Cutting a C₁₄H₁₄ dication with one hexagon into fragments: lower bounds in the Hubbard model

The neutral parent is C₁₄H₁₄, with the SMILES C=CC=C1C(C=C)=C(C=C)C=CC1=C. Its 14 carbons, numbered in that order, have one π orbital each, and the 14 bonds are 1–2–…–7, 8–9–10, 11–12–13–14, 4–13, 5–8 and 8–11. The Hamiltonian is H = −t Σ hᵢⱼ + U Σ nᵢ↑nᵢ↓, where hᵢⱼ = Σσ (c†ᵢσ cⱼσ + h.c.) hops along a bond. Here t = 1 and U = 4, so energies are in units of t.

We bound E₀, the lowest energy of this finite lattice model with 12 π electrons, using interacting pieces of at most six atoms.

Bounds are rounded outwards (lower ones down, upper ones up), unless marked “about”. Gaps and percentages come from the printed numbers.

From above, the best determinant found, which breaks spin symmetry with |n↑ − n↓| up to 0.86, gives −8.185 and a matrix-product state of bond dimension 200 gives E₀ ≤ −10.202, with a hopping energy of −14.1. For a lower bound, put xᵢ = nᵢ − 1 and qᵢ = xᵢ²/2. Since Σxᵢ = −2, the on-site terms equal 4Σqᵢ − 4, and any multiple μ(Σxᵢ + 2) can be subtracted. If H is cut into pieces, E₀ is at least the sum of their lowest eigenvalues, each taken over all electron numbers N and spins S (Anderson's bound).

Start with the bonds. Each term is shared equally among those of the 14 pieces that contain it. Here μ = −1.8, which leaves a constant of −0.4. Like pieces share a row.

piece | how many | N, S | energy ≥
−h₁₂ + 4q₁ + 2q₂ + 1.8x₁ + 0.9x₂ | 3 | 2, 0 | −1.042
−h₂₃ + 2(q₂ + q₃) + 0.9(x₂ + x₃) | 2 | 2, 0 | −1.237
−h₃₄ + 2q₃ + (4/3)q₄ + 0.9x₃ + 0.6x₄ | 5 | 2, 0 | −1.343
−h₄₅ + (4/3)(q₄ + q₅) + 0.6(x₄ + x₅) | 3 | 2, 0 | −1.442
−h₁₃,₁₄ + (4/3)q₁₃ + 4q₁₄ + 0.6x₁₃ + 1.8x₁₄ | 1 | 2, 0 | −1.160

So E₀ ≥ −0.4 − 3×1.042 − 2×1.237 − 5×1.343 − 3×1.442 − 1.160 = −18.201. The pieces' ground states disagree: ⟨q₆⟩ is 0.111 in {6, 7} but 0.156 in {5, 6} (the trial state has 0.132). Moving a little of a term to the piece where it contributes the higher energy raises the sum.

The next table tunes the shares, then adds a free-electron piece that spans the whole graph (its minimum is −Σ|one-electron levels|), and then lets overlapping pieces trade terms Sᵢ·Sⱼ, xᵢxⱼ and longer hops that cancel in the sum. Each entry has its own tuned μ. A piece that lies inside a larger one is dropped. A linking piece is a bond that those rings miss, with its neighbours if that makes at most six.

pieces | how many | atoms in each | equal | tuned | free piece | trades | gap/hopping energy | seconds
bonds | 14 | 2 | −17.74 | −17.45 | −14.02 | −14.02 | 27% | 2.3
stars (an atom and its neighbours) | 10 | 3–4 | −12.40 | −11.62 | −11.62 | −11.48 | 9.1% | 3.9
connected triples | 18 | 3 | −13.74 | −12.88 | −12.39 | −12.08 | 13% | 6.0
hexagons with linking pieces | 6 | 4–6 | −11.97 | −11.08 | −11.08 | −10.85 | 4.6% | 11
connected sets of four | 28 | 4 | −13.55 | −11.39 | −11.39 | −11.21 | 7.1% | 31
bonds with all their neighbours | 10 | 4–6 | −12.56 | −11.07 | −11.07 | −10.82 | 4.4% | 41

For the bonds with all their neighbours, the three steps remove 63%, 0% and 11% of the equal shares' gap. Without the free piece, the tuned bonds do worse than simply dropping U, which gives about −17.04.

Here is a whole certificate on the bonds with all their neighbours, with the shares from the column “tuned” rounded. Here μ = −1.25, which leaves a constant of −1.5. Two pieces are left with no terms. A piece's slack is its mean in the trial state less its bound.

piece | copies | N, S | energy ≥ | slack
−(h₁₂ + h₂₃) − 0.45h₃₄ + 4(q₁ + q₂) + 3.15q₃ + 0.65q₄ + 1.25(x₁ + x₂) + x₃ + 0.25x₄ | 1 | 3, 1/2 | −1.654 | 0.066
−0.15h₃₄ − 0.25h₄₅ − 0.1(h₄,₁₃ + h₅₆ + h₅₈) + 0.25q₃ + 0.8q₄ + 0.65q₅ + 0.1(q₆ + q₈) + 0.05q₁₃ + 0.1x₃ + 0.3x₄ + 0.25x₅ + 0.05x₈ | 1 | 4, 0 | −0.516 | 0.088
−0.4(h₃₄ + h₁₃,₁₄) − 0.35h₄₅ − 0.55h₄,₁₃ − 0.25h₁₂,₁₃ + 0.6q₃ + 1.9q₄ + 0.35(q₅ + q₁₂) + 1.65(q₁₃ + q₁₄) + 0.15x₃ + 0.65x₄ + 0.1(x₅ + x₁₂) + 0.55(x₁₃ + x₁₄) | 1 | 4, 0 | −1.316 | 0.148
−0.4h₄₅ − 0.9h₅₆ − 0.35h₅₈ − h₆₇ + 0.4q₄ + 2.45q₅ + 3.9q₆ + 4q₇ + 0.35q₈ + 0.05(x₄ + x₈) + 0.8x₅ + 1.25(x₆ + x₇) | 1 | 5, 1/2 | −1.818 | 0.177
−0.35h₄,₁₃ − 0.3h₁₁,₁₂ − 0.6(h₁₂,₁₃ + h₁₃,₁₄) + 0.25q₄ + 0.55q₁₁ + 1.8q₁₂ + 2.15q₁₃ + 2.35q₁₄ + 0.25x₁₁ + 0.55x₁₂ + 0.65x₁₃ + 0.7x₁₄ | 1 | 5, 1/2 | −1.225 | 0.104
−0.35(h₅₈ + h₈,₁₁) − 0.8h₈₉ − h₉,₁₀ + 0.35q₅ + 2.1q₈ + 3.8q₉ + 4q₁₀ + 0.55q₁₁ + 0.05x₅ + 0.65x₈ + 1.25(x₉ + x₁₀) + 0.1x₁₁ | 1 | 5, 1/2 | −1.702 | 0.144
−0.2(h₅₈ + h₈₉) − 0.4h₈,₁₁ − 0.25h₁₁,₁₂ + 0.2(q₅ + q₉) + 1.2q₈ + 1.35q₁₁ + 0.45q₁₂ + 0.05x₅ + 0.4x₈ + 0.45x₁₁ + 0.2x₁₂ | 1 | 4, 0 | −0.759 | 0.102
−0.25h₈,₁₁ − 0.45h₁₁,₁₂ − 0.15h₁₂,₁₃ + 0.25q₈ + 1.55q₁₁ + 1.4q₁₂ + 0.15q₁₃ + 0.1x₈ + 0.45x₁₁ + 0.4x₁₂ + 0.05x₁₃ | 1 | 3, 1/2 | −0.628 | 0.086

So E₀ ≥ −1.5 − 1.654 − 0.516 − 1.316 − 1.818 − 1.225 − 1.702 − 0.759 − 0.628 = −11.118. The slacks add up to 0.915, which is this certificate's gap up to rounding, and 19% of that lies in the piece on {4, 5, 6, 7, 8}. The best entry in the table of all the cuts gives −10.82 ≤ E₀ ≤ −10.202.